Do the charges −1, −1.05 and 1 bind at masses 1, 0.8 and ∞?

In the 3D continuum (ħ = 1), three particles with masses 1, 0.8 and ∞ and charges −1, −1.05 and 1 have
H = p₁²/2 + 5p₂²/8 + 1.05/r₁₂ − 1/r₁₃ − 1.05/r₂₃.
E is the bottom of the spectrum, with particle 3 fixed.

Final and intermediate bounds are rounded outwards (lower ones down, upper ones up), with their coefficients rounded in the safe direction. Percentages come from the printed numbers.

1. The threshold. The atom 13 has reduced mass 1 and energy −1/2 and the atom 23 has reduced mass 0.8 and energy −0.441, so binding means E < −1/2.

2. One exponential. Any state's mean energy bounds E from above. Put r₁₂ = x + y, r₁₃ = x + z, r₂₃ = y + z, with volume r₁₂r₁₃r₂₃ dx dy dz. For the weight exp(−αx − βy − γz), let Π = αβγ. In units of 1/Π³, the overlap (the integral of 1) is 2(α + β + γ)(αβ + αγ + βγ) − 4Π, and the integral of 1/r₁₂ is 2α²β² + (α + β + γ)Π. By parts, ψ = e^(−F) has ⟨p²⟩ = ⟨∇²F⟩/2. Between two exponentials with exponents a, b and a′, b′ at a particle, its p² gives (a + b)(a′ + b′) − (ab′ + a′b)(1 − cos θ), with θ the angle there, and the integral of 1 − cos θ₁ is 4α²(β + γ). Take ψ = exp(−13r₁₃/2 − r₂₃/2).
ψ² has (α, β, γ) = (13, 1, 14), Π = 182 and overlap 2·28·209 − 4·182 = 10976. 1/r₁₂ gives 2·13² + 5096 = 5434, 1/r₁₃ gives 2·182² + 5096 = 71344 and 1/r₂₃ gives 2·14² + 5096 = 5488.
Then p₁² gives (13/2)·71344 = 463736 and p₂² gives (1/2)·5488 = 2744. The kinetic energy is (1/2)·463736 + (5/8)·2744 = 233583 and the net attraction is −1.05·5434 + 71344 + 1.05·5488 = 71400.7.
Multiplying the exponents by λ gives ⟨H⟩ ≤ 21.2813λ² − 6.50516λ. At λ ≈ 0.1528, E ≤ −6.50516²/(4·21.2813) ≤ −0.49711. That is 0.58% above −1/2.

3. Two exponentials. Take ψ = φ + χ/2, with φ = exp(2r₁₂ − 6r₁₃ − 7r₂₃) and χ = exp(−8r₁₃ − r₂₃).
φ² has (α, β, γ) = (8, 10, 26), Π = 2080 and overlap 2·44·548 − 4·2080 = 39904. 1/r₁₂ gives 2·80² + 91520 = 104320, 1/r₁₃ gives 2·208² + 91520 = 178048 and 1/r₂₃ gives 2·260² + 91520 = 226720.
Then p₁² gives −2·104320 + 6·178048 = 859648 and p₂² gives −2·104320 + 7·226720 = 1378400. The kinetic energy is (1/2)·859648 + (5/8)·1378400 = 1291324 and the net attraction is −1.05·104320 + 178048 + 1.05·226720 = 306568.
φχ has (α, β, γ) = (12, 6, 22), Π = 1584 and overlap 2·40·468 − 4·1584 = 31104. 1/r₁₂ gives 2·72² + 63360 = 73728, 1/r₁₃ gives 2·264² + 63360 = 202752 and 1/r₂₃ gives 2·132² + 63360 = 98208. The three 1 − cos θ give 16128, 4896 and 34848.
Then p₁² gives 32·31104 + 16·16128 = 1253376 and p₂² gives 5·31104 + 2·4896 = 165312. The kinetic energy is (1/2)·1253376 + (5/8)·165312 = 730008 and the net attraction is −1.05·73728 + 202752 + 1.05·98208 = 228456.
χ² has (α, β, γ) = (16, 2, 18), Π = 576 and overlap 2·36·356 − 4·576 = 23328. 1/r₁₂ gives 2·32² + 20736 = 22784, 1/r₁₃ gives 2·288² + 20736 = 186624 and 1/r₂₃ gives 2·36² + 20736 = 23328.
Then p₁² gives 8·186624 = 1492992 and p₂² gives 23328. The kinetic energy is (1/2)·1492992 + (5/8)·23328 = 761076 and the net attraction is −1.05·22784 + 186624 + 1.05·23328 = 187195.2.
Relative to φ², the other two have the weights (130/99)³ ≈ 2.26425050 and (1/4)·(65/18)³ ≈ 11.7723337. The sums are about 384956.25 for the norm, 11903886 for the kinetic energy and 3027574.0 for the attraction.
Multiplying the exponents by λ gives ⟨H⟩ ≤ 30.9227λ² − 7.86472λ. At λ ≈ 0.1272, E ≤ −7.86472²/(4·30.9227) ≤ −0.50006.

4. Bazley's lower bound. Without 1.05/r₁₂ the ground state is exp(−r₁₃ − 0.84r₂₃), at −1/2 − 0.441 = −0.941, and the next level is 0.33075 higher. The bare ground state has ⟨r₁₂⟩ = 3/2 + 3/1.68 − (3·1² + 7·0.84 + 3·0.84²)/(2·1.84³) ≤ 2.404, so by Cauchy–Schwarz 1.05/r₁₂ is at least 1.05/2.404 times its projector. That lifts this one state and leaves the next level where it is.
E ≥ −0.941 + min(1.05/2.404, 0.33075) = −0.61025.

Result: −0.61025 ≤ E ≤ −0.50006. The system is bound by at least 0.50006 − 1/2 = 0.00006, or about 0.012% of the atom's binding energy, which step 2's state missed. A large basis gives −0.50208 (uncertified), so the proof finds about 2.9% of the binding.
Step 3's state has ⟨1/r₁₂⟩ ≤ 0.179, ⟨1/r₁₃⟩ ≈ 0.936 and ⟨1/r₂₃⟩ ≈ 0.239. So it stays below −1/2 while the coefficient of 1/r₁₂ is under 1.05 + 0.00006/0.179 ≥ 1.05033.

Second case. Three particles with masses 1, 0.8 and ∞ and charges −1, −1.1 and 1 have
H = p₁²/2 + 5p₂²/8 + 1.1/r₁₂ − 1/r₁₃ − 1.1/r₂₃.

1. The threshold. The atom 13 has reduced mass 1 and energy −1/2 and the atom 23 has reduced mass 0.8 and energy −0.484, so binding means E < −1/2.

2. One exponential. Take ψ = exp(−13r₁₃/2 − r₂₃/2).
ψ² has (α, β, γ) = (13, 1, 14), Π = 182 and overlap 2·28·209 − 4·182 = 10976. 1/r₁₂ gives 2·13² + 5096 = 5434, 1/r₁₃ gives 2·182² + 5096 = 71344 and 1/r₂₃ gives 2·14² + 5096 = 5488.
Then p₁² gives (13/2)·71344 = 463736 and p₂² gives (1/2)·5488 = 2744. The kinetic energy is (1/2)·463736 + (5/8)·2744 = 233583 and the net attraction is −1.1·5434 + 71344 + 1.1·5488 = 71403.4.
Multiplying the exponents by λ gives ⟨H⟩ ≤ 21.2813λ² − 6.50541λ. At λ ≈ 0.1528, E ≤ −6.50541²/(4·21.2813) ≤ −0.49715. That is 0.57% above −1/2.

3. Two exponentials. Take ψ = φ + 2χ/3, with φ = exp(2r₁₂ − 6r₁₃ − 10r₂₃) and χ = exp(r₁₂ − 10r₁₃ − 3r₂₃).
φ² has (α, β, γ) = (8, 16, 32), Π = 4096 and overlap 2·56·896 − 4·4096 = 83968. 1/r₁₂ gives 2·128² + 229376 = 262144, 1/r₁₃ gives 2·256² + 229376 = 360448 and 1/r₂₃ gives 2·512² + 229376 = 753664.
Then p₁² gives −2·262144 + 6·360448 = 1638400 and p₂² gives −2·262144 + 10·753664 = 7012352. The kinetic energy is (1/2)·1638400 + (5/8)·7012352 = 5201920 and the net attraction is −1.1·262144 + 360448 + 1.1·753664 = 901120.
φχ has (α, β, γ) = (13, 10, 29), Π = 3770 and overlap 2·52·797 − 4·3770 = 67808. 1/r₁₂ gives 2·130² + 196040 = 229840, 1/r₁₃ gives 2·377² + 196040 = 480298 and 1/r₂₃ gives 2·290² + 196040 = 364240. The three 1 − cos θ give 26364, 16800 and 77372.
Then p₁² gives 36·67808 + 26·26364 = 3126552 and p₂² gives 16·67808 + 16·16800 = 1353728. The kinetic energy is (1/2)·3126552 + (5/8)·1353728 = 2409356 and the net attraction is −1.1·229840 + 480298 + 1.1·364240 = 628138.
χ² has (α, β, γ) = (18, 4, 26), Π = 1872 and overlap 2·48·644 − 4·1872 = 54336. 1/r₁₂ gives 2·72² + 89856 = 100224, 1/r₁₃ gives 2·468² + 89856 = 527904 and 1/r₂₃ gives 2·104² + 89856 = 111488.
Then p₁² gives −100224 + 10·527904 = 5178816 and p₂² gives −100224 + 3·111488 = 234240. The kinetic energy is (1/2)·5178816 + (5/8)·234240 = 2735808 and the net attraction is −1.1·100224 + 527904 + 1.1·111488 = 540294.4.
Relative to φ², the other two have the weights (4/3)·(2048/1885)³ ≈ 1.7099938 and (4/9)·(256/117)³ ≈ 4.6556443. The sums are about 452888.35 for the norm, 22058853 for the kinetic energy and 4490650.6 for the attraction.
Multiplying the exponents by λ gives ⟨H⟩ ≤ 48.7071λ² − 9.91557λ. At λ ≈ 0.1018, E ≤ −9.91557²/(4·48.7071) ≤ −0.50464.

4. Bazley's lower bound. Without 1.1/r₁₂ the ground state is exp(−r₁₃ − 0.88r₂₃), at −1/2 − 0.484 = −0.984, and the next level is 0.363 higher. The bare ground state has ⟨r₁₂⟩ = 3/2 + 3/1.76 − (3·1² + 7·0.88 + 3·0.88²)/(2·1.88³) ≤ 2.341, so by Cauchy–Schwarz 1.1/r₁₂ is at least 1.1/2.341 times its projector.
E ≥ −0.984 + min(1.1/2.341, 0.363) = −0.621.

Result: −0.621 ≤ E ≤ −0.50464. The system is bound by at least 0.50464 − 1/2 = 0.00464, or about 0.93% of the atom's binding energy, which step 2's state missed. A large basis gives −0.50850 (uncertified), so the proof finds about 55% of the binding.
Step 3's state has ⟨1/r₁₂⟩ ≤ 0.253, ⟨1/r₁₃⟩ ≈ 0.818 and ⟨1/r₂₃⟩ ≈ 0.426. So it stays below −1/2 while the coefficient of 1/r₁₂ is under 1.1 + 0.00464/0.253 ≥ 1.118.